Ising model on the flattened diamond lattice, with J₁, J₂, J₃, J₄, J₅ and J₆

The infinite flattened diamond lattice has sites (0,0,0), (1,1,1), repeated with periods (0,0,4), (2,0,2) and (0,2,2), with metric R² = 7x² + 7y² + z². Each site has a spin σ = ±1, and H = Σ J σᵢσⱼ, counting each pair once, with couplings labelled by symmetry class.

class | R² | example | pairs per site
1 | 15 | (0,0,0) to (1,1,1) | 2
2 | 16 | (0,0,0) to (0,0,4) | 1
3 | 23 | (0,0,0) to (−1,1,3) | 2
4 | 32 | (0,0,0) to (2,0,2) | 4
5 | 39 | (0,0,0) to (1,1,5) | 2
6 | 56 | (0,0,0) to (2,2,0) | 2

Bound the ground-state energy per site, E₀, for (J₁, J₂, J₃, J₄, J₅, J₆) = (5, −1, −1, 2, 1, −1), (−5, 2, 2, −2, 2, 1), (6, 5, 1, 4, 3, 2) and (4, −4, −1, 1, 2, 1).

With spatial averages C = ⟨σᵢσⱼ⟩, the energy per site is E = 2J₁C₁ + J₂C₂ + 2J₃C₃ + 4J₄C₄ + 2J₅C₅ + 2J₆C₆. An inequality that holds in every state of a small cluster can be averaged over all the cluster's symmetry images. That makes it a linear constraint on these moments in any configuration, periodic or not. Below, a, b, c, … are the values on a cluster's sites, in order, and brackets give the classes of their pairs. Each step adds a constraint that the last optimum violates, and minimizes E again. The steps were picked from a wider search, with the final certificate known.

For (5, −1, −1, 2, 1, −1), E = 10C₁ − C₂ − 2C₃ + 8C₄ + 2C₅ − 2C₆. Term by term, E ≥ −25 at the moments (C₁, C₂, C₃, C₄, C₅, C₆) = (−1, 1, 1, −1, −1, 1).
On the triangle a (0,0,0), b (1,1,1), c (2,0,2) [ab, bc in class 1; ac in 4], ⟨(a+b+c)²⟩ = 3 + 4C₁ + 2C₄ ≥ 1, as the sum is odd, so L₁ = 1 + 2C₁ + C₄ ≥ 0. It was −2 at the last optimum; now linear programming gives E ≥ −15 at (0, 1, 1, −1, −1, 1).
On the triangle a (2,0,−2), b (0,0,0), c (1,1,1) [bc in 1; ac in 3; ab in 4], (a+b−c)² ≥ 1 gives L₂ = 1 − C₁ − C₃ + C₄ ≥ 0. It was −1; now E ≥ −13 at (−1/3, 1, 1, −1/3, −1, 1).
On (0,0,−4), (0,0,0), (1,1,1) [bc in 1; ab in 2; ac in 5], (a−b+c)² ≥ 1 gives L₃ = 1 − C₁ − C₂ + C₅ ≥ 0. It was −2/3; now E ≥ −37/3 at (−1/3, 1/3, 1, −1/3, −1, 1).
On (1,1,−3), (0,0,0), (2,0,2) [ab in 3; bc in 4; ac in 5], (a−b+c)² ≥ 1 gives L₄ = 1 − C₃ − C₄ + C₅ ≥ 0. It was −2/3; now E ≥ −61/5 at (−1/5, 1/5, 3/5, −3/5, −1, 1).
The certificate is E + 61/5 = (32/5)L₁ + (9/5)L₂ + L₃ + (1/5)L₄ + (4/5)(1 + C₅) + 2(1 − C₆), in which no term is negative. From above, a search of periodic cells suggests σ = −1 only where z ≡ 0, 1, 3, 4, 7 mod 10 (10-site cell). Per cell 12 of 20, 4 of 10, 4 of 20, 32 of 40, 20 of 20 and 0 of 20 pairs are antiparallel, which matches the optimum, so E₀ = −61/5.
Relative to the ordering energy (a uniformly random configuration’s energy minus this one’s), 61/5, the gap went 105%, 23%, 6.6%, 1.1%, 0, and dropping one constraint reopens it to 105% (L₁), 15% (L₂), 6.6% (L₃) or 1.1% (L₄). For general couplings the multipliers are (4J₁ − 2J₂ − 2J₃ + 4J₄)/5 on L₁, (J₂ + 8J₄ − 2J₁ − 4J₃)/5 on L₂, −J₂ on L₃, (2J₁ − J₂ − 6J₃ − 8J₄)/5 on L₄, (6J₂ + 6J₃ + 8J₄ + 10J₅ − 2J₁)/5 on (1 + C₅) and −2J₆ on (1 − C₆). Varying J₃ alone, the proof holds for −5/3 ≤ J₃ ≤ −5/6.

For (−5, 2, 2, −2, 2, 1), E = −10C₁ + 2C₂ + 4C₃ − 8C₄ + 4C₅ + 2C₆. With L₁ to L₄, E ≥ −30 at (1, −1, −1, 1, −1, −1).
On the sites of L₂, (a−b+c)² ≥ 1 gives L₅ = 1 − C₁ + C₃ − C₄ ≥ 0. It was −2; now E ≥ −18 at (1, −1, 0, 0, −1, −1).
On (0,0,0), (2,2,0), (1,1,1) [ac, bc in 1; ab in 6], (a+b−c)² ≥ 1 gives L₆ = 1 − 2C₁ + C₆ ≥ 0. It was −2; now E ≥ −14 at (1, −1, 0, 0, −1, 1).
On (0,0,0), (1,1,1), (0,0,4) [ab in 1; ac in 2; bc in 3], (a−b+c)² ≥ 1 gives L₇ = 1 − C₁ + C₂ − C₃ ≥ 0. It was −1, but (1/3, −1, −1/3, 1/3, −1, −1/3) still reaches −14.
On (0,0,0), (2,2,0), (1,1,5) [ac, bc in 5; ab in 6], (a+b+c)² ≥ 1 gives L₈ = 1 + 2C₅ + C₆ ≥ 0. It was −4/3; now E ≥ −12 at (2/3, −1/3, 0, 1/3, −2/3, 1/3).
The certificate is E + 12 = L₄ + 7L₅ + (1/2)L₆ + 2L₇ + (3/2)L₈. Take σ = −1 only where x − z ≡ 0, 2, 4 mod 12 (12-site cell). Per cell 4 of 24, 8 of 12, 12 of 24, 16 of 48, 20 of 24 and 8 of 24 pairs are antiparallel, which matches the optimum, so E₀ = −12.
Relative to the ordering energy, 12, the gap went 150%, 50%, 17%, 17%, 0, and dropping one constraint reopens it to 8.3% (L₄), 117% (L₅), 6.7% (L₆), 17% (L₇) or 17% (L₈). For general couplings the multipliers are (4J₄ + 2J₅ − 2J₁ − J₂ − 4J₆)/3 on L₃, (J₁ − J₂ − 3J₃ − 8J₄ − J₅ + 2J₆)/3 on L₄, (J₂ + 3J₃ + J₅ − J₁ − 4J₄ − 2J₆)/3 on L₅, (10J₆ − J₁ − 2J₂ − 3J₃ − 4J₄ − 5J₅)/6 on L₆, (2J₂ + 4J₄ + 2J₅ − 2J₁ − 4J₆)/3 on L₇ and (J₁ + 2J₂ + 3J₃ + 4J₄ + 5J₅ + 2J₆)/6 on L₈. Varying J₅ alone, the proof holds for 2 ≤ J₅ ≤ 13/5. Above 13/5 the structure is beaten by σ = −1 only where z ≡ 0, 1, 2, 3, 9 mod 10 (10-site cell), with moments (3/5, −3/5, −1/5, 1/5, −1, 1).

For (6, 5, 1, 4, 3, 2), E = 12C₁ + 5C₂ + 2C₃ + 16C₄ + 6C₅ + 4C₆. With L₁ to L₈, E ≥ −27 at (0, −1, −1, −1, 0, −1).
On (0,0,0), (2,0,2), (0,0,4) [ac in 2; ab, bc in 4], (a+b+c)² ≥ 1 gives L₉ = 1 + C₂ + 2C₄ ≥ 0. It was −2; now E ≥ −17 at (−1/2, −1, −1, 0, 0, −1).
On the sites of L₇, (a+b+c)² ≥ 1 gives L₁₀ = 1 + C₁ + C₂ + C₃ ≥ 0. It was −3/2, but (−1/5, 1/5, −1, −3/5, 0, −1) still reaches −17.
On (2,−2,0), (0,0,0), (2,0,2) [ac, bc in 4; ab in 6], (a+b+c)² ≥ 1 gives L₁₁ = 1 + 2C₄ + C₆ ≥ 0. It was −6/5; now E ≥ −79/5 at (−1/5, 1/5, −1, −3/5, −3/5, 1/5).
On the sites of L₄, (a+b+c)² ≥ 1 gives L₁₂ = 1 + C₃ + C₄ + C₅ ≥ 0. It was −6/5; now E ≥ −15 at (−1/3, −1/3, −1/3, −1/3, −1/3, −1/3).
On a (1,1,−3), b (0,0,0), c (1,1,1), d (2,0,2), e (0,2,2) [bc, cd, ce in 1; ac in 2; ab in 3; bd, be in 4; ad, ae in 5; de in 6], ⟨(a+b+c+d+e)²⟩ = 5 + 6C₁ + 2C₂ + 2C₃ + 4C₄ + 4C₅ + 2C₆ ≥ 1, so L₁₃ = 2 + 3C₁ + C₂ + C₃ + 2C₄ + 2C₅ + C₆ ≥ 0. It was −4/3; now E ≥ −89/7 at (−1/7, 3/7, 3/7, −5/7, −5/7, 3/7).
On a (2,0,−2), b (0,2,−2), c (0,0,0), d (2,2,0), e (1,1,1) [ce, de in 1; ae, be in 3; ac, ad, bc, bd in 4; ab, cd in 6], ⟨(a+b+c+d−e)²⟩ = 5 − 4C₁ − 4C₃ + 8C₄ + 4C₆ ≥ 1, so L₁₄ = 1 − C₁ − C₃ + 2C₄ + C₆ ≥ 0. It was −2/7; now E ≥ −37/3 at (−1/6, 1/3, 1/6, −2/3, −1/2, 1/3).
The certificate is E + 37/3 = (8/3)L₁ + (7/3)L₉ + (2/3)L₁₂ + (8/3)L₁₃ + (4/3)L₁₄. Take σ = −1 only where x + y − 5z ≡ 0, 4, 8, 13, 17, 21 mod 24 (12-site cell). Per cell 14 of 24, 4 of 12, 6 of 24, 40 of 48, 22 of 24 and 4 of 24 pairs are antiparallel, and the moments are (−1/6, 1/3, 1/2, −2/3, −5/6, 2/3), so E₀ = −37/3.
Relative to the ordering energy, 37/3, the gap went 119%, 38%, 38%, 28%, 22%, 3.1%, 0, and dropping one constraint reopens it to 38% (L₁), 38% (L₉), 1.4% (L₁₂), 22% (L₁₃) or 3.1% (L₁₄). The simpler choice of σ = −1 only where x + y − 3z ≡ 0, 3, 7, 12 mod 16 (8-site cell) has moments (−1/4, 0, 3/4, −1/2, −3/4, 1/2), so the certificate's nonzero term is L₁₂ = 1/2, and it lies (2/3)·(1/2) = 1/3 above the lower bound.

For (4, −4, −1, 1, 2, 1), E = 8C₁ − 4C₂ − 2C₃ + 4C₄ + 4C₅ + 2C₆. With L₁ to L₁₄, E ≥ −82/7 at (−4/7, 1, 6/7, 1/7, 0, −1).
On the sites of L₇, (a+b−c)² ≥ 1 gives L₁₅ = 1 + C₁ − C₂ − C₃ ≥ 0. It was −10/7; now E ≥ −28/3 at (−1/3, 1, −1/3, −1/3, −1/3, −1/3).
On a (1,1,−3), b (0,0,0), c (2,2,0), d (2,0,2), e (0,2,2) [ab, ac in 3; bd, be, cd, ce in 4; ad, ae in 5; bc, de in 6], ⟨(a+b+c+d+e)²⟩ = 5 + 4C₃ + 8C₄ + 4C₅ + 4C₆ ≥ 1, so L₁₆ = 1 + C₃ + 2C₄ + C₅ + C₆ ≥ 0. It was −2/3; now E ≥ −9 at (−1/2, 1, −1/2, 0, −1/2, 0).
The certificate is E + 9 = 3L₁ + (1/2)L₃ + (3/2)L₈ + (5/2)L₁₅ + (1/2)L₁₆ + (1 − C₂). Take σ = −1 only where 3x + y ≡ 0, 2 mod 8 (8-site cell). Per cell 12 of 16, 0 of 8, 12 of 16, 16 of 32, 12 of 16 and 8 of 16 pairs are antiparallel, which matches the optimum, so E₀ = −9.
Relative to the ordering energy, 9, the gap went 30%, 3.7%, 0, and dropping one constraint reopens it to 30% (L₁₅) or 3.7% (L₁₆). Dropping just L₁, L₃ or L₈ costs nothing. As C₅ = −1/2 + (1/2)L₁ + (3/4)L₃ + (1/4)L₈ − (1/4)L₁₅ − (1/4)L₁₆ − (1/2)(1 − C₂), any configuration within ε of E₀ has −1/2 − (1/2)ε ≤ C₅ ≤ −1/2 + (3/2)ε.

The searches whose results were kept took 0.03 s, with candidate clusters and inequalities already listed.